A lower bound worked in full for silylborane (H₃SiBH₂), (4e, 4o)

The model geometry is Cs, with these bond lengths in Å: B–Si 2.02; B–H1, B–H2 1.20; Si–H3 1.50; Si–H4, Si–H5 1.49. Angles: H3–Si–B 106°, H4–Si–B 114°, H1–B–Si 121°. Dihedrals: H3–Si–B–H1 −89°, H4–Si–B–H1 29°, H5–Si–B–H1 153°. H is the Coulomb Hamiltonian of 4 electrons in the 4 natural orbitals of a ¹A′ CASSCF/def2-SVP solution, with 10 inner orbitals (8 a′, 2 a″) kept full.

Orbitals (Cs labels; main atomic weights):
1 (a′): σ(Si–H4, Si–H5); H4/H5 1s 52%, Si 3p 27%
2 (a″): σ(Si–H4, Si–H5); H4/H5 1s 59%, Si 3p 40%
3 (a′): σ*(Si–H4, Si–H5); H4/H5 1s 44%, Si 3s 29%
4 (a″): σ*(Si–H4, Si–H5); Si 3p 52%, H4/H5 1s 39%

With E_pq = Σ_σ a†_pσ a_qσ, and leaving out the constant energy of the nuclei and inner orbitals, H = Σ h_pq E_pq + ½ Σ (pq|rs)(E_pq E_rs − δ_qr E_ps). The integrals below, rounded to whole millihartrees (mEh), define this finite model, whose lower bounds say nothing about the continuum. Those not related to them by permutation symmetry are zero.
h₁₁ = −1678, h₂₂ = −1573, h₃₃ = −1016, h₄₄ = −861, h₁₃ = −12, h₂₄ = −54
(11|11) = 434, (22|22) = 420, (33|33) = 465, (44|44) = 425, (11|22) = 416, (11|33) = 436, (11|44) = 400, (22|33) = 423, (22|44) = 408, (33|44) = 424
(12|12) = 153, (13|13) = 81, (14|14) = 52, (23|23) = 81, (24|24) = 79, (34|34) = 141
(11|13) = −6, (11|24) = 34, (12|14) = 51, (12|23) = −82, (12|34) = −136, (13|22) = −33, (13|24) = −66, (13|33) = −24, (13|44) = −29, (14|23) = −62, (14|34) = −61, (22|24) = 39, (23|34) = 90, (24|33) = 54, (24|44) = 29

Enclose its lowest singlet energy E by a trial state and a certificate short enough to check.

Energy bounds are rounded outwards (lower ones down, upper ones up), and floors on eigenvalues and the certificate's constant are rounded down. Gaps come from the printed energies.

The determinant Φ with occupations |2200⟩ has E₀ = 2h₁₁ + 2h₂₂ + (11|11) + (22|22) + 4(11|22) − 2(12|12) = −4290. These orthogonal functions have its spin:
E₃₂²Φ/2, with coupling to Φ (23|23) = 81, lies −2h₂₂ + 2h₃₃ − (22|22) + (33|33) − 4(11|22) + 4(11|33) + 2(12|12) − 2(13|13) = 1383 above it
E₃₁E₄₂Φ, with squared norm 4 and coupling to Φ 4(13|24) − 2(14|23) = −140
E₃₁²Φ/2, with coupling to Φ (13|13) = 81
E₄₂²Φ/2, with coupling to Φ (24|24) = 79
E₄₁²Φ/2, with coupling to Φ (14|14) = 52
On Φ and these, H − E₀ has the lower triangle [0; 81, 1383; −140, 396, 6462; 81, 153, 8, 1527; 79, 141, 8, 0, 1567; 52, 0, 396, 141, 153, 1741]. The coefficients 1, −0.06, 0.03, −0.04, −0.04, −0.03 give E ≤ −4290 − 16.7881/1.0113 ≤ −4306.60. Full CI, which is numerically exact, gives E ≤ −4317.206, so the correlation energy E₀ − E is 27.206 mEh.

On 4 electrons, H is a sum over pairs of K = (h + h′)/3 + v, where h and h′ act on the pair's two electrons and v is their repulsion. A singlet has on average 3 singlet and 3 triplet pairs. Each costs at least K's lowest eigenvalue for its spin (the D condition). The normalized pair 11 has 2×(−1678)/3 + 434 = −684.7, and 12 has (−1678 − 1573)/3 + 416 ± 153. Here are K's blocks, as rounded lower triangles, each with a floor on its eigenvalues that was proved by exact elimination.
Singlet 11, 13, 22, 24, 33, 44: [−684.7; −14.1, −381.0; 153.0, −116.0, −628.7; 72.1, −198.0, 29.7, −324.3; 81.0, −39.6, 81.0, 127.3, −212.3; 52.0, −86.3, 79.0, 15.6, 141.0, −149.0] ≥ −831.4
Singlet 12, 14, 23, 34: [−514.7; 67.0, −394.3; −119.0, −202.0, −359.0; −128.0, −94.0, 126.0, −60.7] ≥ −603.4
Triplet 12, 14, 23, 34: [−820.7; −35.0, −498.3; −45.0, −70.0, −521.0; −4.0, 28.0, 54.0, −342.7] ≥ −833.8
Triplet 13, 24: [−543.0; −74.0, −482.3] ≥ −592.7
So E ≥ −3×831.4 − 3×833.8 = −4995.6, a gap of 2494% of the correlation energy.

Holes give the Q condition. The full shell has the Fock elements F₁₁ = −1678 + 434 + 2×416 − 153 + 2×436 − 81 + 2×400 − 52 = 974, F₂₂ = −1573 + 420 + 2×416 − 153 + 2×423 − 81 + 2×408 − 79 = 1028, F₃₃ = −1016 + 465 + 2×436 − 81 + 2×423 − 81 + 2×424 − 141 = 1712, F₄₄ = −861 + 425 + 2×400 − 52 + 2×408 − 79 + 2×424 − 141 = 1756, F₁₃ = −23 and F₂₄ = 49, and the energy tr(h + F) = 342. Its 4 holes have −F for h and the same repulsion, and form 3 singlet and 3 triplet pairs.
Singlet 11, 13, 22, 24, 33, 44: [−215.3; 2.4, −378.3; 153.0, −116.0, −265.3; 72.1, −198.0, 32.1, −441.0; 81.0, −23.1, 81.0, 127.3, −676.3; 52.0, −86.3, 79.0, 17.9, 141.0, −745.7] ≥ −882.7
Singlet 12, 14, 23, 34: [−98.3; 68.7, −458.0; −107.3, −202.0, −409.3; −128.0, −82.3, 127.7, −591.0] ≥ −668.9
Triplet 12, 14, 23, 34: [−404.3; −33.3, −562.0; −56.7, −70.0, −571.3; −4.0, 39.7, 52.3, −873.0] ≥ −890.3
Triplet 13, 24: [−540.3; −74.0, −599.0] ≥ −649.3
So E ≥ 342 − 3×882.7 − 3×890.3 = −4977.0, a gap of 2425%.

Subtracting squares first does better. Let γ_pq = ⟨E_pq⟩ and Γ_pq,rs = Σ_στ ⟨a†_pσ a†_qτ a_sτ a_rσ⟩ = Γ_qp,sr = Γ_rs,pq in a real state, so that ⟨H⟩ = Σ h_pq γ_pq + ½ Σ (pr|qs) Γ_pq,rs. ‖B‖² is ⟨B†B⟩ summed over any spin components, P†_pq = a†_p↑a†_q↓ + a†_q↑a†_p↓ (one term if p = q), and σ_pq = a†_p σ a_q with Pauli's matrices.
s₁ = ‖P†₂₃ − 0.84P†₁₂ − 0.71P†₁₄ + 0.08P†₃₄‖² = 4.4322 − 1.2097γ₁₁ − 1.7056γ₂₂ − 1.0064γ₃₃ − 0.5105γ₄₄ + 1.7936γ₁₃ − 1.3528γ₂₄ + 0.7056Γ₁₂,₁₂ + 0.7056Γ₁₂,₂₁ + 0.5041Γ₁₄,₁₄ + 0.5041Γ₁₄,₄₁ + Γ₂₃,₂₃ + Γ₂₃,₃₂ + 0.0064Γ₃₄,₃₄ + 0.0064Γ₃₄,₄₃ + 1.1928Γ₁₂,₁₄ − 1.68Γ₁₂,₂₃ − 1.68Γ₁₂,₃₂ − 0.1344Γ₁₂,₃₄ + 1.1928Γ₁₂,₄₁ − 0.1344Γ₁₂,₄₃ − 1.42Γ₁₄,₂₃ − 1.42Γ₁₄,₃₂ − 0.1136Γ₁₄,₃₄ − 0.1136Γ₁₄,₄₃ + 0.16Γ₂₃,₃₄ + 0.16Γ₂₃,₄₃
s₂ = ‖P†₂₂ + 0.99P†₁₁ + 0.13P†₃₃ + 0.09P†₄₄‖² = 2.0051 − 0.9801γ₁₁ − γ₂₂ − 0.0169γ₃₃ − 0.0081γ₄₄ + 0.49005Γ₁₁,₁₁ + 0.5Γ₂₂,₂₂ + 0.00845Γ₃₃,₃₃ + 0.00405Γ₄₄,₄₄ + 0.99Γ₁₁,₂₂ + 0.1287Γ₁₁,₃₃ + 0.0891Γ₁₁,₄₄ + 0.13Γ₂₂,₃₃ + 0.09Γ₂₂,₄₄ + 0.0117Γ₃₃,₄₄
s₃ = ‖σ₁₁‖² = 3γ₁₁ − 3Γ₁₁,₁₁
s₄ = ‖P†₁₂ + 0.51P†₂₃ − 0.49P†₁₄ − 0.08P†₃₄‖² = 3.0132 − 1.2401γ₁₁ − 1.2601γ₂₂ − 0.2665γ₃₃ − 0.2465γ₄₄ − 1.0984γ₁₃ + 1.0616γ₂₄ + Γ₁₂,₁₂ + Γ₁₂,₂₁ + 0.2401Γ₁₄,₁₄ + 0.2401Γ₁₄,₄₁ + 0.2601Γ₂₃,₂₃ + 0.2601Γ₂₃,₃₂ + 0.0064Γ₃₄,₃₄ + 0.0064Γ₃₄,₄₃ − 0.98Γ₁₂,₁₄ + 1.02Γ₁₂,₂₃ + 1.02Γ₁₂,₃₂ − 0.16Γ₁₂,₃₄ − 0.98Γ₁₂,₄₁ − 0.16Γ₁₂,₄₃ − 0.4998Γ₁₄,₂₃ − 0.4998Γ₁₄,₃₂ + 0.0784Γ₁₄,₃₄ + 0.0784Γ₁₄,₄₃ − 0.0816Γ₂₃,₃₄ − 0.0816Γ₂₃,₄₃
s₅ = ‖P†₁₃ − 0.78P†₂₂ − 0.66P†₂₄ − 0.06P†₄₄‖² = 3.4832 − γ₁₁ − 1.044γ₂₂ − γ₃₃ − 0.4392γ₄₄ − 1.1088γ₂₄ + Γ₁₃,₁₃ + Γ₁₃,₃₁ + 0.3042Γ₂₂,₂₂ + 0.4356Γ₂₄,₂₄ + 0.4356Γ₂₄,₄₂ + 0.0018Γ₄₄,₄₄ − 1.56Γ₁₃,₂₂ − 1.32Γ₁₃,₂₄ − 1.32Γ₁₃,₄₂ − 0.12Γ₁₃,₄₄ + 1.0296Γ₂₂,₂₄ + 0.0468Γ₂₂,₄₄ + 0.0792Γ₂₄,₄₄
s₆ = ‖P†₁₃ − 0.96P†₁₁ − 0.91P†₂₄ − 0.08P†₃₃‖² = 4.5842 − 1.9216γ₁₁ − 0.8281γ₂₂ − 1.0064γ₃₃ − 0.8281γ₄₄ + 2.08γ₁₃ + 0.4608Γ₁₁,₁₁ + Γ₁₃,₁₃ + Γ₁₃,₃₁ + 0.8281Γ₂₄,₂₄ + 0.8281Γ₂₄,₄₂ + 0.0032Γ₃₃,₃₃ − 1.92Γ₁₁,₁₃ + 1.7472Γ₁₁,₂₄ + 0.0768Γ₁₁,₃₃ − 1.82Γ₁₃,₂₄ − 0.16Γ₁₃,₃₃ − 1.82Γ₁₃,₄₂ + 0.1456Γ₂₄,₃₃
s₇ = ‖σ₁₃ − 0.85σ₂₄ − 0.1σ₃₁ + 0.09σ₄₂‖² = 0.03γ₁₁ + 0.0243γ₂₂ + 3γ₃₃ + 2.1675γ₄₄ − 2.02Γ₁₃,₁₃ − 1.01Γ₁₃,₃₁ − 1.4612Γ₂₄,₂₄ − 0.7306Γ₂₄,₄₂ + 0.6Γ₁₁,₃₃ − 0.35Γ₁₂,₃₄ − 0.7Γ₁₂,₄₃ + 3.436Γ₁₄,₂₃ + 1.718Γ₁₄,₃₂ + 0.459Γ₂₂,₄₄
s₈ = ‖σ₂₃ − 0.83σ₁₄ − 0.1σ₃₂ + 0.07σ₄₁‖² = 0.0147γ₁₁ + 0.03γ₂₂ + 3γ₃₃ + 2.0667γ₄₄ − 1.3876Γ₁₄,₁₄ − 0.6938Γ₁₄,₄₁ − 2.02Γ₂₃,₂₃ − 1.01Γ₂₃,₃₂ + 0.3486Γ₁₁,₄₄ − 0.612Γ₁₂,₃₄ − 0.306Γ₁₂,₄₃ + 3.348Γ₁₃,₂₄ + 1.674Γ₁₃,₄₂ + 0.6Γ₂₂,₃₃
s₉ = ‖E₂₄ − 0.59E₁₃ + 0.1E₄₂ − 0.1E₃₁‖² = 0.01γ₁₁ + 0.01γ₂₂ + 0.3481γ₃₃ + γ₄₄ + 0.3581Γ₁₃,₃₁ + 1.01Γ₂₄,₄₂ + 0.118Γ₁₁,₃₃ − 0.318Γ₁₂,₃₄ − 1.2Γ₁₄,₃₂ + 0.2Γ₂₂,₄₄
s₁₀ = ‖E₁₄ − 0.99E₂₃ − 0.09E₃₂ + 0.06E₄₁‖² = 0.0036γ₁₁ + 0.0081γ₂₂ + 0.9801γ₃₃ + γ₄₄ + 1.0036Γ₁₄,₄₁ + 0.9882Γ₂₃,₃₂ + 0.12Γ₁₁,₄₄ − 0.2988Γ₁₂,₄₃ − 1.9908Γ₁₃,₄₂ + 0.1782Γ₂₂,₃₃

In ⟨H⟩ − 128.4s₁ − 153s₂ − 12.8s₃ − 63s₄ − 95s₅ − 51s₆ − 58.6s₇ − 60.1s₈ − 61s₉ − 32s₁₀, these coefficients change:
constant: −4.4322×128.4 − 2.0051×153 − 3.0132×63 − 3.4832×95 − 4.5842×51 ≥ −1630.41
γ₁₁: −1678 + 1.2097×128.4 + 0.9801×153 − 3×12.8 + 1.2401×63 + 95 + 1.9216×51 − 0.03×58.6 − 0.0147×60.1 − 0.01×61 − 0.0036×32 ≈ −1143.36
γ₂₂: −1573 + 1.7056×128.4 + 153 + 1.2601×63 + 1.044×95 + 0.8281×51 − 0.0243×58.6 − 0.03×60.1 − 0.01×61 − 0.0081×32 ≈ −984.3
γ₃₃: −1016 + 1.0064×128.4 + 0.0169×153 + 0.2665×63 + 95 + 1.0064×51 − 3×58.6 − 3×60.1 − 0.3481×61 − 0.9801×32 ≈ −1129.77
γ₄₄: −861 + 0.5105×128.4 + 0.0081×153 + 0.2465×63 + 0.4392×95 + 0.8281×51 − 2.1675×58.6 − 2.0667×60.1 − 61 − 32 ≈ −1038.95
γ₁₃: −24 − 1.7936×128.4 + 1.0984×63 − 2.08×51 ≈ −291.18
γ₂₄: −108 + 1.3528×128.4 − 1.0616×63 + 1.1088×95 ≈ 104.15
Γ₁₁,₁₁: 217 − 0.49005×153 + 3×12.8 − 0.4608×51 ≈ 156.92
Γ₁₂,₁₂: 416 − 0.7056×128.4 − 63 ≈ 262.4
Γ₁₂,₂₁: 153 − 0.7056×128.4 − 63 ≈ −0.6
Γ₁₃,₁₃: 436 − 95 − 51 + 2.02×58.6 ≈ 408.37
Γ₁₃,₃₁: 81 − 95 − 51 + 1.01×58.6 − 0.3581×61 ≈ −27.66
Γ₁₄,₁₄: 400 − 0.5041×128.4 − 0.2401×63 + 1.3876×60.1 ≈ 403.54
Γ₁₄,₄₁: 52 − 0.5041×128.4 − 0.2401×63 + 0.6938×60.1 − 1.0036×32 ≈ −18.27
Γ₂₂,₂₂: 210 − 0.5×153 − 0.3042×95 ≈ 104.6
Γ₂₃,₂₃: 423 − 128.4 − 0.2601×63 + 2.02×60.1 ≈ 399.62
Γ₂₃,₃₂: 81 − 128.4 − 0.2601×63 + 1.01×60.1 − 0.9882×32 ≈ −34.71
Γ₂₄,₂₄: 408 − 0.4356×95 − 0.8281×51 + 1.4612×58.6 ≈ 410.01
Γ₂₄,₄₂: 79 − 0.4356×95 − 0.8281×51 + 0.7306×58.6 − 1.01×61 ≈ −23.41
Γ₃₃,₃₃: 232.5 − 0.00845×153 − 0.0032×51 ≈ 231.04
Γ₃₄,₃₄: 424 − 0.0064×128.4 − 0.0064×63 ≈ 422.78
Γ₃₄,₄₃: 141 − 0.0064×128.4 − 0.0064×63 ≈ 139.78
Γ₄₄,₄₄: 212.5 − 0.00405×153 − 0.0018×95 ≈ 211.71
Γ₁₁,₁₃: −12 + 1.92×51 = 85.92
Γ₁₁,₂₂: 153 − 0.99×153 = 1.53
Γ₁₁,₂₄: 102 − 1.7472×51 ≈ 12.89
Γ₁₁,₃₃: 81 − 0.1287×153 − 0.0768×51 − 0.6×58.6 − 0.118×61 ≈ 15.03
Γ₁₁,₄₄: 52 − 0.0891×153 − 0.3486×60.1 − 0.12×32 ≈ 13.58
Γ₁₂,₁₄: 68 − 1.1928×128.4 + 0.98×63 ≈ −23.42
Γ₁₂,₂₃: −164 + 1.68×128.4 − 1.02×63 ≈ −12.55
Γ₁₂,₃₂: −66 + 1.68×128.4 − 1.02×63 ≈ 85.45
Γ₁₂,₃₄: −132 + 0.1344×128.4 + 0.16×63 + 0.35×58.6 + 0.612×60.1 + 0.318×61 ≈ −27.97
Γ₁₂,₄₁: 102 − 1.1928×128.4 + 0.98×63 ≈ 10.58
Γ₁₂,₄₃: −124 + 0.1344×128.4 + 0.16×63 + 0.7×58.6 + 0.306×60.1 + 0.2988×32 ≈ −27.69
Γ₁₃,₂₂: −164 + 1.56×95 = −15.8
Γ₁₃,₂₄: −272 + 1.32×95 + 1.82×51 − 3.348×60.1 ≈ −254.99
Γ₁₃,₃₃: −48 + 0.16×51 = −39.84
Γ₁₃,₄₂: −124 + 1.32×95 + 1.82×51 − 1.674×60.1 + 1.9908×32 ≈ 57.32
Γ₁₃,₄₄: −122 + 0.12×95 = −110.6
Γ₁₄,₂₃: −272 + 1.42×128.4 + 0.4998×63 − 3.436×58.6 ≈ −259.53
Γ₁₄,₃₂: −132 + 1.42×128.4 + 0.4998×63 − 1.718×58.6 + 1.2×61 ≈ 54.34
Γ₁₄,₃₄: −58 + 0.1136×128.4 − 0.0784×63 ≈ −48.35
Γ₁₄,₄₃: −122 + 0.1136×128.4 − 0.0784×63 ≈ −112.35
Γ₂₂,₂₄: 78 − 1.0296×95 ≈ −19.81
Γ₂₂,₃₃: 81 − 0.13×153 − 0.6×60.1 − 0.1782×32 ≈ 19.35
Γ₂₂,₄₄: 79 − 0.09×153 − 0.0468×95 − 0.459×58.6 − 0.2×61 ≈ 21.69
Γ₂₃,₃₄: 180 − 0.16×128.4 + 0.0816×63 ≈ 164.6
Γ₂₃,₄₃: 108 − 0.16×128.4 + 0.0816×63 ≈ 92.6
Γ₂₄,₃₃: 180 − 0.1456×51 ≈ 172.57
Γ₂₄,₄₄: 58 − 0.0792×95 ≈ 50.48
Γ₃₃,₄₄: 141 − 0.0117×153 ≈ 139.21
Sharing each, unrounded, among its equal moments gives new integrals, and a new K.
Singlet 11, 13, 22, 24, 33, 44: [−448.40; −7.88, −377.00; 1.53, −11.17, −447.00; 9.12, −98.84, 10.54, −287.82; 15.03, −96.80, 19.35, 122.03, −291.09; 13.58, −78.21, 21.69, 60.24, 139.21, −269.21] ≥ −450.25
Singlet 12, 14, 23, 34: [−447.42; 10.94, −342.16; −12.08, −102.60, −339.78; −27.83, −128.88, 145.96, −160.36] ≥ −450.22
Triplet 12, 14, 23, 34: [−446.22; 0.36, −305.62; −0.47, −156.94, −270.37; −0.14, −16.53, 18.64, −439.91] ≥ −446.23
Triplet 13, 24: [−321.68; −156.16, −240.99] ≥ −442.63
So E ≥ −1630.41 − 3×450.25 − 3×446.23 = −4319.85, a gap of 9.7%, and with the short trial state −4319.85 ≤ E ≤ −4306.60.

What each square buys, with the weights optimized afresh each time:
square | E ≥ with those up to it | E ≥ with all but it
s₁ | −4731 | −4549
s₂ | −4577 | −4616
s₃ | −4453.4 | −4354.1
s₄ | −4402.9 | −4411.5
s₅ | −4363.0 | −4382.5
s₆ | −4340.3 | −4349.5
s₇ | −4335.7 | −4334.6
s₈ | −4323.0 | −4333.1
s₉ | −4319.8 | −4323.0
s₁₀ | −4319.0 | −4319.8

A semidefinite program over all squares of aa, a†a† and a†a (DQG) certifies −4317.449 (a gap of 0.89%, in 0.02 s). Adding T1 and T2′, the sums of two squares of cubic operators whose three-electron terms cancel, gives −4317.207 (exact but for rounding).